Certifying the spin gap of the undecapentaenyl radical in the Pariser–Parr–Pople model

The molecule is C₁₁H₁₃, with the SMILES [CH2]C=CC=CC=CC=CC=C. Its 11 carbons, numbered in that order, have one π orbital each, and the 10 bonds are 1–2–…–11. The Hamiltonian is H = −t Σ hᵢⱼ + U Σ nᵢ↑nᵢ↓ + Σ Vᵢⱼ(nᵢ − 1)(nⱼ − 1), where hᵢⱼ = Σσ (c†ᵢσ cⱼσ + h.c.) hops along a bond. Here t = 2.4 eV and U = 11.26 eV. The geometry is idealized as flat, with bonds of 1.4 Å and 120° angles; 1–2–3–4, 2–3–4–5, 3–4–5–6, 4–5–6–7, 5–6–7–8, 6–7–8–9, 7–8–9–10 and 8–9–10–11 are trans. The last sum has each pair of atoms once. At r Å apart, Vᵢⱼ is Ohno's form U/√(1 + (Ur/14.4)²) rounded to 0.01 eV, which at the shortest distances gives 7.59 eV at 1.40 Å, 5.25 eV at 2.425 Å and 3.67 eV at 3.704 Å.

For 11 π electrons in this finite lattice model, E(S) is the lowest energy with total spin S. Which spin lies lowest, and by how much?

Bounds are rounded outwards (lower ones down, upper ones up). Gaps and percentages come from the rounded numbers.

The Hückel levels are ±4.636, ±4.157, ±3.394, ±2.400, ±1.242 and 0 eV, so 11 free electrons leave an open shell, with one in the orbital at 0 eV. That level is spanned by |1⟩ − |3⟩ + |5⟩ − |7⟩ + |9⟩ − |11⟩. Atoms 1, 3, 5, 7, 9 and 11 form one sublattice, against five in the other, so Ovchinnikov's rule suggests S = 1/2. The table has the first four of the six possible spins.

S | multiplets | free electrons | E(S) ≤ (Lanczos vector)
1/2 | 104,544 | −31.66 | −22.117
3/2 | 81,675 | −29.17 | −20.221
5/2 | 24,200 | −24.37 | −16.601
7/2 | 2,904 | −17.59 | −11.697

The trial states suggest Δ = E(3/2) − E(1/2) ≈ 1.896 eV, but a positive lower bound on Δ needs a lower bound on E(3/2) above −22.117 eV. We minimize ⟨H⟩ over moments for which ⟨A†B⟩ is a positive semidefinite matrix, and verify the dual solution in interval arithmetic. The sector enters as ⟨A†Z⟩ = 0 for Z = Σnᵢ − 11 and the total Sᶻ − S and S⁺, which annihilate a multiplet's top state. Moments are averaged over particle–hole conjugation and the symmetry (1↔11, 2↔10, 3↔9, 4↔8, 5↔7). Rung 0 draws A and B from 1, cᵢσ, nᵢ, nᵢ↑nᵢ↓, cᵢ↑cᵢ↓ and the spins Sᵢ, and each later rung adds a family, all together with adjoints, spin-rotated images and i ↔ j.

rung | added | moments | seconds | E(1/2) ≥ | E(3/2) ≥ | Δ ≥ | Δ ≤
0 | – | 247 and 247 | 0.3 | −31.660 | −29.175 | −7.058 | 11.439
1 | nᵢ↓cᵢ↑ on the 11 atoms | 332 and 332 | 0.3 | −25.732 | −23.779 | −1.662 | 5.511
2 | c†ᵢσ cⱼσ′ and cᵢσ cⱼσ′ on the 10 bonds | 757 and 757 | 1.9 | −22.997 | −20.954 | 1.163 | 2.776
3 | Sᶻᵢcⱼ↑ + S⁻ᵢcⱼ↓ on the 10 bonds | 1014 and 1014 | 3.3 | −22.875 | −20.869 | 1.248 | 2.654
4 | nᵢcⱼ↑ on the 10 bonds | 1419 and 1419 | 8.8 | −22.588 | −20.710 | 1.407 | 2.367
5 | c†ⱼ↓cᵢ↑cᵢ↓ on the 10 bonds | 1968 and 1968 | 18 | −22.540 | −20.652 | 1.465 | 2.319
6 | Sᶻᵢcₖ↑ + S⁻ᵢcₖ↓ on the 9 pairs i, k two bonds apart | 2595 and 2595 | 36 | −22.459 | −20.580 | 1.537 | 2.238

Rung 2 is the first to prove Δ > 0, and the last bracket is 37% as wide as the expected gap. For the other spins, rung 1 without the condition on S⁺ gives E(S) ≥ −19.922 eV for all S ≥ 5/2. So the ground state is a doublet, as the sublattice count suggested, and these bounds put every other spin at least 1.537 eV higher. The differences of each rung's two lower bounds, 1.953, 2.043, 2.006, 1.878, 1.888 and 1.879 eV from rung 1 on, are only estimates. At rung 5, a rotation-invariant mixture with only ⟨S²⟩ ≥ 15/4 has 955 moments and gives E(3/2) ≥ −22.119 eV, a loss of 1.467 eV. Keeping Sᶻ = 3/2 but dropping the condition on S⁺ gives −20.653 eV, a loss of 0.001 eV.

Some uncertified moments at rung 6, beside the symmetry-averaged trial states', are:

moment | S = 1/2, optimum | S = 1/2, trial | S = 3/2, optimum | S = 3/2, trial
⟨Sᶻ₁⟩ | 0.124 | 0.114 | 0.282 | 0.290
⟨Sᶻ₂⟩ | −0.040 | −0.043 | −0.003 | −0.026
⟨Sᶻ₃⟩ | 0.122 | 0.133 | 0.183 | 0.202
⟨Sᶻ₄⟩ | −0.048 | −0.062 | 0.122 | 0.126
⟨Sᶻ₅⟩ | 0.115 | 0.142 | 0.075 | 0.050
⟨Sᶻ₆⟩ | −0.047 | −0.068 | 0.182 | 0.218
⟨h₁₂⟩ | 1.565 | 1.616 | 1.209 | 1.236
⟨h₂₃⟩ | 0.959 | 0.903 | 1.237 | 1.272
⟨h₃₄⟩ | 1.317 | 1.354 | 0.884 | 0.780
⟨h₄₅⟩ | 1.119 | 1.079 | 1.296 | 1.374
⟨h₅₆⟩ | 1.211 | 1.212 | 1.040 | 0.988
electrons per orbital at −2.400 | 1.899 | 1.890 | 1.807 | 1.835
electrons per orbital at −1.242 | 1.777 | 1.788 | 1.134 | 1.098
electrons per orbital at 0.000 | 1.000 | 1.000 | 1.000 | 1.000
electrons per orbital at 1.242 | 0.223 | 0.212 | 0.866 | 0.902
electrons per orbital at 2.400 | 0.101 | 0.110 | 0.193 | 0.165

For the plain Hubbard model on the same graph, in units of t, the first rungs give these lower bounds on Δ.

model | E(1/2) ≤ | E(3/2) ≤ | difference | rung 1 | rung 2 | rung 3 | rung 4 | rung 5 | rung 6
Hubbard, U = 1t | −10.703 | −9.847 | 0.856 | 0.685 | 0.725 | 0.772 | 0.796 | 0.817 | 0.832
Hubbard, U = 2t | −8.670 | −7.956 | 0.714 | 0.258 | 0.388 | 0.509 | 0.546 | 0.596 | 0.631
Hubbard, U = 4t | −5.897 | −5.393 | 0.504 | −0.267 | −0.066 | 0.186 | 0.222 | 0.273 | 0.340